Relaxation rate of a facilitated spin chain with a softened constraint

In equilibrium the sites of an infinite chain independently hold 0 or 1, with probabilities 1/4 and 3/4. Site i is redrawn at rate 1 if at least one of the sets {i + 1} and {i − 1, i + 2} holds only 1's, and at rate 1/20 otherwise. Bound the generator's gap Δ.

All bounds are rounded outwards (lower ones down, upper ones up). The percentage width comes from the printed bounds, as does the percentage after “at least”, which is rounded down.

Minus the generator is H = Σhᵢ, where hᵢ = g(1 − average over site i), and the rate g depends on the context, which is written with a dot for that site. Comparison with independent sites gives Δ ≥ 1/20.

On 2 free sites (in parentheses) between fixed ones, the nonzero blocks of H are
0(00,01,10,11)00 (and 1 more with this spectrum): [[6,−3,−3,0], [−1,61,0,−60], [−1,0,4,−3], [0,−20,−1,21]]/80, characteristic polynomial x(20x − 1)(1600x² − 1760x + 141), eigenvalues 0, 1/20, (22 − 7√7)/40, (22 + 7√7)/40
0(00,01,10,11)01 (and 1 more with this spectrum): [[6,−3,−3,0], [−1,61,0,−60], [−1,0,61,−60], [0,−20,−20,40]]/80, characteristic polynomial x(80x − 61)(80x² − 107x + 8), eigenvalues 0, 0.0795, 61/80, 1.26
0(00,01,10,11)10 (and 1 more with this spectrum): [[63,−60,−3,0], [−20,80,0,−60], [−1,0,61,−60], [0,−20,−20,40]]/80, characteristic polynomial x(x − 1)(80x² − 164x + 65), eigenvalues 0, (41 − √381)/40, 1, (41 + √381)/40
1(00,01,10,11)10 (and 1 more with this spectrum): [[6,−3,−3,0], [−1,4,0,−3], [−1,0,4,−3], [0,−1,−1,2]]/4, eigenvalues 0, 1 (×2), 2

On 3 free sites, the slowest blocks of H are
0(000,001,010,011,100,101,110,111)00: [[9,−3,−3,0,−3,0,0,0], [−1,64,0,−60,0,−3,0,0], [−1,0,64,−3,0,0,−60,0], [0,−20,−1,81,0,0,0,−60], [−1,0,0,0,7,−3,−3,0], [0,−1,0,0,−1,62,0,−60], [0,0,−20,0,−1,0,24,−3], [0,0,0,−20,0,−20,−1,41]]/80, eigenvalues 0, 1/20, (22 − 7√7)/40, 0.124, 0.550, …
0(000,001,010,011,100,101,110,111)01: [[9,−3,−3,0,−3,0,0,0], [−1,64,0,−60,0,−3,0,0], [−1,0,121,−60,0,0,−60,0], [0,−20,−20,100,0,0,0,−60], [−1,0,0,0,7,−3,−3,0], [0,−1,0,0,−1,62,0,−60], [0,0,−20,0,−1,0,81,−60], [0,0,0,−20,0,−20,−20,60]]/80, eigenvalues 0, 0.0795, 0.124, 0.571, 61/80, …
1(000,001,010,011,100,101,110,111)00: [[9,−3,−3,0,−3,0,0,0], [−1,121,0,−60,0,−60,0,0], [−1,0,64,−3,0,0,−60,0], [0,−20,−1,81,0,0,0,−60], [−1,0,0,0,7,−3,−3,0], [0,−20,0,0,−1,81,0,−60], [0,0,−20,0,−1,0,24,−3], [0,0,0,−20,0,−20,−1,41]]/80, eigenvalues 0, 1/20, (22 − 7√7)/40, 0.124, 1.01, …

A short certificate, checked exactly, is M = 0.25{h₁,h₂} + 0.75{h₂,h₃} + {h₁,h₃} + ΣᵢΣ_P aᵢ(P) g(P) Pᵢ ≥ 0, where h = Σg(P) P, with one projector P for each context:
context | g | a₁, a₂, a₃ | g − Σa
0·00, 1·00 | 1/20 | −0.1, −0.05, 0.04 | 0.16
0·01 | 1/20 | −1.55, 1.4, 0.04 | 0.16
0·10, 1·10 | 1 | 0.1, 0.7, 0.04 | 0.16
0·11 | 1 | 0.35, 0.47, 0.02 | 0.16
1·01 | 1 | 1.47, −0.74, 0.11 | 0.16
1·11 | 1 | −0.15, 0.98, 0.01 | 0.16
The anticommutators have total weight 1 at each distance up to 2, as in H², and farther terms commute and have products ≥ 0. So the translates of M add up to at most H² − 0.16H, and Δ ≥ 0.16.

Upper bounds. A test function Σₓe^(ikx)uₓ gives Δ ≤ f/S, its Dirichlet form over its variance, per site. Below, [w] is 1 where the string w occurs and 0 elsewhere. For u = [000] at k = 0, f sums probability × rate × |change|² over one direction of each move that contributes: 00(1→0)00 3/1024 × 1/80 × 9; 00(1→0)01 9/1024 × 1/80 × 4; 00(1→0)1 9/256 × 1/4 × 1; 10(1→0)00 9/1024 × 1/80 × 4; 10(1→0)01 27/1024 × 1/80 × 1; 1(1→0)00 9/256 × 1/80 × 1. S is the Fourier sum of the covariances at all distances, and both come from unrounded values. The best few distinct bounds from each length of string, with k the best multiple of π/2 or π/3 for each u:
u | mean | covariance at distance 0, 1, … | k | S | f | Δ ≤
[0] | 1/4 | 3/16 | 0 | 3/16 | 0.16802 | 0.897
[00] | 1/16 | 15/256, 3/256 | 0 | 21/256 | 1317/20480 | 439/560
[10] | 3/16 | 39/256, −9/256 | π | 57/256 | 273/1280 | 91/95
[000] | 1/64 | 63/4096, 15/4096, 3/4096 | 0 | 99/4096 | 441/40960 | 49/110
[101] | 9/64 | 495/4096, −81/4096, 27/4096 | π | 711/4096 | 6543/40960 | 727/790
[0000] | 1/256 | 255/65536, 63/65536, 15/65536, 3/65536 | 0 | 417/65536 | 0.002934 | 0.462
[00000] | 1/1024 | 0.000976, 0.000243, 0.0000601, 0.0000143, … | 0 | 0.001616 | 0.0007945 | 0.492
[000000] | 1/4096 | 0.000244, 0.0000610, 0.0000152, 3.76×10⁻⁶, … | 0 | 0.0004061 | 0.0002139 | 0.527
Optimizing u on 2, 3, 7, 9 sites (2, 4, 64, 256 parameters, 0.7 s) gives Δ ≤ 0.757, 0.419, 0.3493, 0.3485 at k = 0.

Lower bounds. Let εₘ be the least nonzero level of m consecutive terms with the worst fixed boundary. Terms more than 2 apart commute, so their products are ≥ 0, and ‖h‖ ≤ 1. Squaring the block and adding its translates, as Knabe did, then gives Δ ≥ (mεₘ − 2²)/(m − 2), which no length below makes positive. More flexibly, a semidefinite program makes Σᵢⱼhᵢhⱼ/(m − |i − j|) − γΣhᵢ/m + Y⊗1 − 1⊗Y ≥ 0 on the block, where Y acts on the excited states of m − 1 terms, within each class of strings that they connect. Over all translates Y cancels and only distant products are missing, so H² ≥ γH and Δ ≥ γ.
m | largest matrix | εₘ ≥ | that boundary | unknowns in Y | γ | seconds
3 | 8 | 1/20 | 0…00 | 48 | 0.182 | 0.06
4 | 16 | 1/20 | 0…00 | 224 | 0.252 | 0.1
5 | 32 | 1/20 | 0…00 | 960 | 0.319 | 0.8
6 | 64 | 1/20 | 0…00 | 3968 | 0.3455 | 15
7 | 128 | 0.049999 | 0…00 | – | not run | 0.06
8 | 256 | 0.049999 | 0…00 | – | not run | 0.3

What mattered at m = 5. Each version of that inequality is limited by a worst block state (uncertified), whose products at distance 0, 1, … add up to about the best γ, in units of its energy. With Y = 0 it has ≈0, ≈0, ≈0, ≈0, 100% of its energy on successive terms (averaged over degenerate states), whereas Y forces equal shares.
version | % of its energy in the leading contexts | products by distance | γ
Y = 0 | 1·00: 75, 0·00: 25 | 0.0500, ≈0, ≈0, ≈0, ≈0 | 0.0499
no products beyond distance 2 | 0·00: 96, 0·10: 2, 0·11: 1, the rest: 1 | 0.084, 0.028, 0.071 | 0.182
full | 0·00: 83, 0·11: 10, 0·10: 4, 0·01: 2, the rest: 1 | 0.192, −0.056, 0.062, 0.061, 0.060 | 0.319

So 0.3455 ≤ Δ ≤ 0.3485, a width of 0.86% of the upper bound. The level ε₈ ≤ 0.050001, with ≈0, ≈0, ≈0, ≈0, ≈0, ≈0, ≈0, 100% of its energy on successive terms (averaged over its degenerate states), lies at least 85% below Δ: the ends put it inside the bulk gap.